Two equal rooms joined by one door

The hard box 0 < x < 10, 0 < y < 4 has a thin hard wall at x = 5, open for 0 < y < 3. Bound the lowest levels of the continuum −∇².

Bounds, including those on the lowest level's shift, are rounded outwards (lower ones down, upper ones up). Gaps and the shift come from the printed numbers.

Without the wall, the first levels are 29π²/400 = 0.7155 and 41π²/400 = 1.01163. With the door shut, the first is 41π²/400 = 1.01163. At energy E, the mode sin qy with q = mπ/4 has κ = √(q² − E), and with unit value at the wall and zero at both ends, its slope drops there by D = 2κ coth 5κ.

Weinstein's method lowers the levels by relaxing ψ = 0 on the wall to the single condition ∫gψ dy = 0. Take g = 6 on (3, 3.25) and 1 on (3.25, 4), so that G = ∫g sin qy dy = [6 cos(3q) − 5 cos(13q/4) − cos(4q)]/q. At E = 0.791:

m | κ | D | G | G²/D ≤
1 | 0.41731i | −0.4732 | 1.1646 | −2.866
2 | 1.295 | 2.590 | −1.855 | 1.329
3 | 2.182 | 4.364 | 1.811 | 0.752
4 | 3.013 | 6.026 | −1.103 | 0.202
5 | 3.825 | 7.650 | 0.086 | 0.001
6 | 4.6277 | 9.255 | 0.768 | 0.064
7 | 5.425 | 10.85 | −1.095 | 0.111
8 | 6.220 | 12.44 | 0.796 | 0.051
9 | 7.012 | 14.02 | −0.066 | 0.001
10 | 7.803 | 15.61 | −0.715 | 0.033

The later terms add at most 0.275, for a total of at most −0.047. A negative total means that the constraint removes the one level below E, so λ₁ ≥ 0.791. From above, let ψ solve −∇²ψ = Eψ in each room. Across the door it is piecewise linear, with 0 at the ends and 6 at 1.5 and 5 at 2.5. Its transform is F = [5 sin(3q/2) + 9 sin(5q/2) − 10 sin(3q)]/q². At E = 0.81:

m | κ | D | F | F²D ≤
1 | 0.43949i | −0.6364 | 9.505 | −57.49
2 | 1.2874 | 2.575 | 2.9065 | 21.76
3 | 2.1775 | 4.355 | −2.2387 | 21.83
4 | 3.010 | 6.020 | 0.405 | 0.99
5 | 3.8225 | 7.645 | 0.111 | 0.10
6 | 4.6256 | 9.251 | −0.5777 | 3.09
7 | 5.424 | 10.85 | 0.662 | 4.76
9 | 7.011 | 14.02 | −0.400 | 2.25
10 | 7.802 | 15.60 | 0.208 | 0.68
11 | 8.592 | 17.18 | −0.023 | 0.01

The modes that the table skips have F = 0. The later terms add at most 1.21, for a total of at most −0.81. This has the sign of ∫|∇ψ|² − Eψ², so λ₁ ≤ 0.81. With several functions of each kind the sums become matrices, whose negative eigenvalues count the levels. The first row below starts afresh, with a constant g on each piece of wall and a single hat function in each door, and later rows subdivide these, most finely near the wall's tips. Levels that the first row already fixes to within 0.05% are left out.

functions g, ψ | λ₁ | λ₃ | λ₅ | λ₁'s gap/shift | time
1, 1 | 0.776 to 0.838 | 1.564 to 1.637 | 2.70 to 2.82 | 29% | 0.1 s
3, 3 | 0.792 to 0.805 | 1.582 to 1.600 | 2.724 to 2.771 | 6.1% | 90 ms
6, 7 | 0.7956 to 0.7986 | 1.586 to 1.591 | 2.726 to 2.733 | 1.4% | 0.2 s
13, 15 | 0.79668 to 0.79693 | 1.587 to 1.588 | 2.727 to 2.729 | 0.12% | 0.2 s

The shift of λ₁ from the shut room is 0.2147 to 0.2150, and the table divides by the first. This shift is also the splitting from the lowest odd state, since that ignores the door.